Three charges, L = 1 with even parity: a lower bound from the local energy, built term by term

Particles 1, 2 and 3 move with masses 1, 1 and 0.2 and charges −1, −1 and 4, and their centre of mass is at rest. The distances of 1 and 2 from 3 are a and b, and from each other u. Throughout, ∇² stands for Σ∇ᵢ²/mᵢ and ∇f·∇g for Σ∇ᵢf·∇ᵢg/mᵢ, summed over the moving particles. E is the lowest level with orbital angular momentum 1 and even parity. In units with ħ = 1, in which the Coulomb energy of unit charges at unit distance is 1,
  H = −∇²/2 + V, with V = −4/a − 4/b + 1/u.
A large variational calculation gives E ≈ −0.658376 (computed), and the continuum for this symmetry starts at −1/3 (the symmetry rules out s orbitals). The task is to prove a lower bound without a basis set.

The configurations are |a − b| ≤ u ≤ a + b. The cosines of the triangle's angles at 1, 2 and 3 are c₁ = (a² + u² − b²)/(2au), c₂ = (b² + u² − a²)/(2bu) and c = (a² + b² − u²)/(2ab). The Cartesian coordinates x₁, y₁, x₂, y₂ are measured from 3. The lowest state with angular momentum 0 about the z axis is unique and has no nodes beyond those that its symmetry forces, so it is χ times a function of a, b and u that is symmetric in a and b, where χ = x₁y₂ − y₁x₂. As ∇²χ = 0, ∇²(χf) = χΔf, where Δf = ∇²f + 2∇χ·∇f/χ. Then
  |∇a|² = 6, |∇b|² = 6, |∇u|² = 2, ∇a·∇b = 5c, ∇a·∇u = c₁, ∇b·∇u = c₂, Δa = 24/a, Δb = 24/b, Δu = 8/u.

The local energy of φ = χ exp(−S) is
  W = Hφ/φ = V + ΔS/2 − |∇S|²/2.
For any state ψ of this form, integration by parts gives ⟨ψ|H − W|ψ⟩ = ∫|∇ψ − ψ∇φ/φ|²/2 ≥ 0, so E ≥ inf W (Barta's inequality). Here S must be finite inside the region. It may have cusps, but no kink across a surface, which would add a delta function to W. W is concave in the coefficients of S, so optimizing them is a convex problem with one constraint for each configuration, and only a few constraints are active. Adding a multiple of f to S changes W at the rate Δf/2 − ∇S·∇f. It can raise the best bound by at most its coefficient times the sum of these rates, weighted by the active constraints' Lagrange multipliers. Limits are for ε → 0⁺. Where W diverges, the constraint is that its leading coefficient is not negative, and the rates are those of that coefficient. The rates use the printed coefficients. Multipliers and optimized values are only computed. The multipliers add up to 1, apart from those where W diverges, and negligible ones are left out. “Proved” means that W ≥ the bound, with its denominators cleared, was verified rigorously for all configurations by Bernstein subdivision. Proved bounds are rounded down, and the gaps and their percentages come from the bounds and E as printed.

Start with S = α(a + b) + βu, for which
  W = 4(3α − 1)/a + 4(3α − 1)/b + (4β + 1)/u − 6α² − β² − 5α²c − αβc₁ − αβc₂.
With β = 0 and α = 0.334, E ≥ −1.23 is proved, which leaves a gap of 0.57 to the computed E.
At the optimum, the active constraints are:
  (1) a = 1/ε + 5, b = 5, u = 1/ε (particle 1 far away, in line on the same side of 3): W → −11α² − β² + 2.4α − 0.8, multiplier 1
  (2) a = 5 + ε, b = ε, u = 5 (particle 2 at 3, in line on the same side of 3): εW → 12α − 4, multiplier 0.41
Constraint (1) lies on a = 1/ε + b, u = 1/ε, where
  W → 4(3α − 1)/b − 3(11α/6 + β/6)² − 11(α − β)²/12.

Each new term comes from a scan of simple ones, with constants sized from the variational wave function. Every candidate in turn is added, with all the coefficients roughly optimized, and one is picked by how much of the gap it closes, with a penalty for a long Δf. The other candidates shown are sampled afterwards, favouring those that gain, but leaving out any that beat it or nearly tie. Pairs of the candidates shown are tried too, though some may be skipped. A pair is kept only if it looks clearly better than those tried that include the term picked and have no tiny coefficient. The search also tries dropping a term that it added earlier, or changing any constant in it. These tries are reported only when they are adopted.

Round 1. About 120 candidates are tried for a term γf, including these:
  f = b²/(a + u) + a²/(b + u), Δf = 60/(a + u) − 24b²/(a(a + u)²) − 8b²/(u(a + u)²) − 4b(5c + c₂)/(a + u)² + 4b²(4 + c₁)/(a + u)³ + 60/(b + u) − 24a²/(b(b + u)²) − 8a²/(u(b + u)²) − 4a(5c + c₁)/(b + u)² + 4a²(4 + c₂)/(b + u)³.
  f = ln(3 + (a − u)²) + ln(3 + (b − u)²).
  f = a²/(20 + a) + b²/(20 + b), Δf = 60/(20 + a) − 48a/(20 + a)² + 12a²/(20 + a)³ + 60/(20 + b) − 48b/(20 + b)² + 12b²/(20 + b)³.
  f = ln(10 + (a − u)²) + ln(10 + (b − u)²).
The rates are left out, because not all their weighted sums are reliable.
With all the coefficients optimized again:
  f | best γ | bound
  b²/(a + u) + a²/(b + u) | −0.028 | −1.05
  ln(3 + (a − u)²) + ln(3 + (b − u)²) | no gain (meaning under about 1% of what is left to gain)
  a²/(20 + a) + b²/(20 + b) | −0.44 | −0.81
  ln(10 + (a − u)²) + ln(10 + (b − u)²) | no gain
Keep a²/(20 + a) + b²/(20 + b), so that S = α(a + b) + βu + γ(a²/(20 + a) + b²/(20 + b)).
With γ = −0.45, β = 0.3 and α = 0.44, E ≥ −0.809 is proved, which leaves a gap of 0.15.
At the optimum, the active constraint is:
  (1) a = 8.17, b = 3.14, u = 6.34 (45° apart as seen from 3): multiplier 1

Round 2. About 120 candidates are tried for a term δf, including these:
  f = a²/(5 + a + b + u) + b²/(5 + a + b + u).
  f = ln(20 + a + b − u), Δf = 24/(a(20 + a + b − u)) + 24/(b(20 + a + b − u)) − 8/(u(20 + a + b − u)) − 2(7 + 5c − c₁ − c₂)/(20 + a + b − u)².
  f = abu/(5 + a + b + u)².
  f = (b − u)/(20 + a) + (a − u)/(20 + b), Δf = 24/(b(20 + a)) − 8/(u(20 + a)) − 24(b − u)/(a(20 + a)²) + 2(c₁ − 5c)/(20 + a)² + 12(b − u)/(20 + a)³ + 24/(a(20 + b)) − 8/(u(20 + b)) − 24(a − u)/(b(20 + b)²) + 2(c₂ − 5c)/(20 + b)² + 12(a − u)/(20 + b)³.
  f = abu/(20 + a + b + u)².
  f = au/(a + u) + bu/(b + u).
With all the coefficients optimized again:
  f | rate at (1) | best δ | bound
  a²/(5 + a + b + u) + b²/(5 + a + b + u) | −0.34 | −0.21 | −0.744
  ln(20 + a + b − u) | −0.017 | −4.6 | −0.741
  abu/(5 + a + b + u)² | 0.030 | 0.92 | −0.781
  (b − u)/(20 + a) + (a − u)/(20 + b) | −0.029 | −3.3 | −0.719
  abu/(20 + a + b + u)² | 0.020 | 1.5 | −0.777
  au/(a + u) + bu/(b + u) | −0.13 | −0.098 | −0.798
Keep (b − u)/(20 + a) + (a − u)/(20 + b), so that S = α(a + b) + βu + γ(a²/(20 + a) + b²/(20 + b)) + δ((b − u)/(20 + a) + (a − u)/(20 + b)).
With δ = −3.3, γ = −0.254, β = −0.04 and α = 0.499, E ≥ −0.721 is proved, which leaves a gap of 0.063.
At the optimum, the active constraints are:
  (1) a = 6.68, b = 4.06, u = 5.94 (62° apart as seen from 3): multiplier 0.95
  (2) a = 1/ε + 15, b = 15, u = 1/ε (particle 1 far away, in line on the same side of 3): multiplier 0.05
  (3) a = ε + ε², b = ε², u = ε (both at 3, in line on the same side of 3): ε²W → 12α + 3δ/5 − 4, multiplier 0.021

Round 3. About 120 candidates are tried for a term ηf, including these:
  f = ln(300 + a² + u²) + ln(300 + b² + u²), Δf = 80/(300 + a² + u²) − 24a²/(300 + a² + u²)² − 8u²/(300 + a² + u²)² − 8auc₁/(300 + a² + u²)² + 80/(300 + b² + u²) − 24b²/(300 + b² + u²)² − 8u²/(300 + b² + u²)² − 8buc₂/(300 + b² + u²)².
  f = a²/(20 + a + b + u) + b²/(20 + a + b + u).
  f = u²/(20 + u), Δf = 20/(20 + u) − 16u/(20 + u)² + 4u²/(20 + u)³.
  f = (a − b)²/(20 + u)², Δf = 48(a − b)/(a(20 + u)²) − 48(a − b)/(b(20 + u)²) + 4(6 − 5c)/(20 + u)² − 16(a − b)²/(u(20 + u)³) + 8(a − b)(c₂ − c₁)/(20 + u)³ + 12(a − b)²/(20 + u)⁴.
With all the coefficients optimized again:
  f | rates at (1), (2), (3) | weighted sum | best η | bound
  ln(300 + a² + u²) + ln(300 + b² + u²) | 0.028, 0, 0 | 0.027 | 2.6 | −0.690
  a²/(20 + a + b + u) + b²/(20 + a + b + u) | 0.13, −1.6, 0 | 0.044 | 0.13 | −0.717
  u²/(20 + u) | 0.043, 0.11, 0 | 0.046 | 0.52 | −0.702
  (a − b)²/(20 + u)² | 0.0020, 0, 0 | 0.0019 | no gain
Keep ln(300 + a² + u²) + ln(300 + b² + u²), so that S = α(a + b) + βu + γ(a²/(20 + a) + b²/(20 + b)) + δ((b − u)/(20 + a) + (a − u)/(20 + b)) + η(ln(300 + a² + u²) + ln(300 + b² + u²)).
With η = 2.6, δ = −3.8, γ = −0.47, β = −0.25 and α = 0.525, E ≥ −0.692 is proved, which leaves a gap of 0.034.
At the optimum, the active constraints are:
  (1) a = 8.07, b = 4.34, u = 6.94 (59° apart as seen from 3): multiplier 0.98
  (2) a = 13.5, b = 3.5, u = 17 (in line on opposite sides of 3): multiplier 0.02
  (3) a = ε + ε², b = ε², u = ε (both at 3, in line on the same side of 3): ε²W → 12α + 3δ/5 − 4, multiplier 0.036
  (4) a = 1/ε + ε, b = 1/ε, u = ε (particles 1 and 2 together, both far away): εW → 4β + 1, multiplier 0.025

Round 4. About 110 candidates are tried for a term ζf, including these:
  f = ab/(5 + a + b), Δf = 24a/(b(5 + a + b)) + 24b/(a(5 + a + b)) + 10c/(5 + a + b) − 2a(18 + 5c)/(5 + a + b)² − 2b(18 + 5c)/(5 + a + b)² + 4ab(6 + 5c)/(5 + a + b)³.
  f = b²/(a + u) + a²/(b + u).
  f = au/(a + u) + bu/(b + u).
  f = ln(30 + a² + b²), Δf = 4(900 + 19a² + 19b² + 5u²)/(30 + a² + b²)².
  f = ln(100 + a² + b²), Δf = 4(3000 + 19a² + 19b² + 5u²)/(100 + a² + b²)².
  f = (b − u)/(2 + a) + (a − u)/(2 + b), Δf = 24/(b(2 + a)) − 8/(u(2 + a)) − 24(b − u)/(a(2 + a)²) + 2(c₁ − 5c)/(2 + a)² + 12(b − u)/(2 + a)³ + 24/(a(2 + b)) − 8/(u(2 + b)) − 24(a − u)/(b(2 + b)²) + 2(c₂ − 5c)/(2 + b)² + 12(a − u)/(2 + b)³.
  f = ln(50 + a² + b² + u²), Δf = 8(875 + 12a² + 12b² + 18u²)/(50 + a² + b² + u²)².
With all the coefficients optimized again:
  f | rates at (1), (2), (3), (4) | weighted sum | best ζ | bound
  ab/(5 + a + b) | −0.083, 0.84, 0, 0 | −0.065 | −0.021 | −0.690
  b²/(a + u) + a²/(b + u) | −0.25, 2.8, −12, −8 | −0.82 | −0.015 | −0.684
  au/(a + u) + bu/(b + u) | −0.41, 1.4, 12, 8 | 0.26 | 0.036 | −0.687
  ln(30 + a² + b²) | −0.093, 0.26, 0, 0 | −0.086 | −0.073 | −0.686
  ln(100 + a² + b²) | −0.033, 0.20, 0, 0 | −0.028 | −0.18 | −0.687
  (b − u)/(2 + a) + (a − u)/(2 + b) | −0.18, 0.94, 6, 0 | 0.058 | 0.019 | −0.690
  ln(50 + a² + b² + u²) | −0.040, 0.063, 0, 0 | −0.038 | −0.22 | −0.685
Keep b²/(a + u) + a²/(b + u), so that S = α(a + b) + βu + γ(a²/(20 + a) + b²/(20 + b)) + δ((b − u)/(20 + a) + (a − u)/(20 + b)) + η(ln(300 + a² + u²) + ln(300 + b² + u²)) + ζ(b²/(a + u) + a²/(b + u)).
With ζ = −0.015, η = 3, δ = −3.1, γ = −0.43, β = −0.25 and α = 0.4774, E ≥ −0.685 is proved, which leaves a gap of 0.027.

So far, S = 0.4774(a + b) − 0.25u − 0.43(a²/(20 + a) + b²/(20 + b)) − 3.1((b − u)/(20 + a) + (a − u)/(20 + b)) + 3(ln(300 + a² + u²) + ln(300 + b² + u²)) − 0.015(b²/(a + u) + a²/(b + u))
gives E ≥ −0.685. The gap is 4.7% of the first one, and 8.2% of the binding energy. Optimized, all the terms give −0.684, and leaving out one that was added earlier would give:
  without a²/(20 + a) + b²/(20 + b): −0.788
  without (b − u)/(20 + a) + (a − u)/(20 + b): −0.717
  without ln(300 + a² + u²) + ln(300 + b² + u²): −0.719

The search went further. Those steps are left out, as each gained little or was not proved, but they did lead to a better bound. The best one proved is E ≥ −0.682, which leaves a gap of 0.024, and comes from
  S = 0.479(a + b) − 0.28u − 0.405(a²/(20 + a) + b²/(20 + b)) − 3.1((b − u)/(20 + a) + (a − u)/(20 + b)) + 2.7(ln(300 + a² + u²) + ln(300 + b² + u²)) − 0.016(b²/(a + u) + a²/(b + u)) + 0.13u²/(20 + u).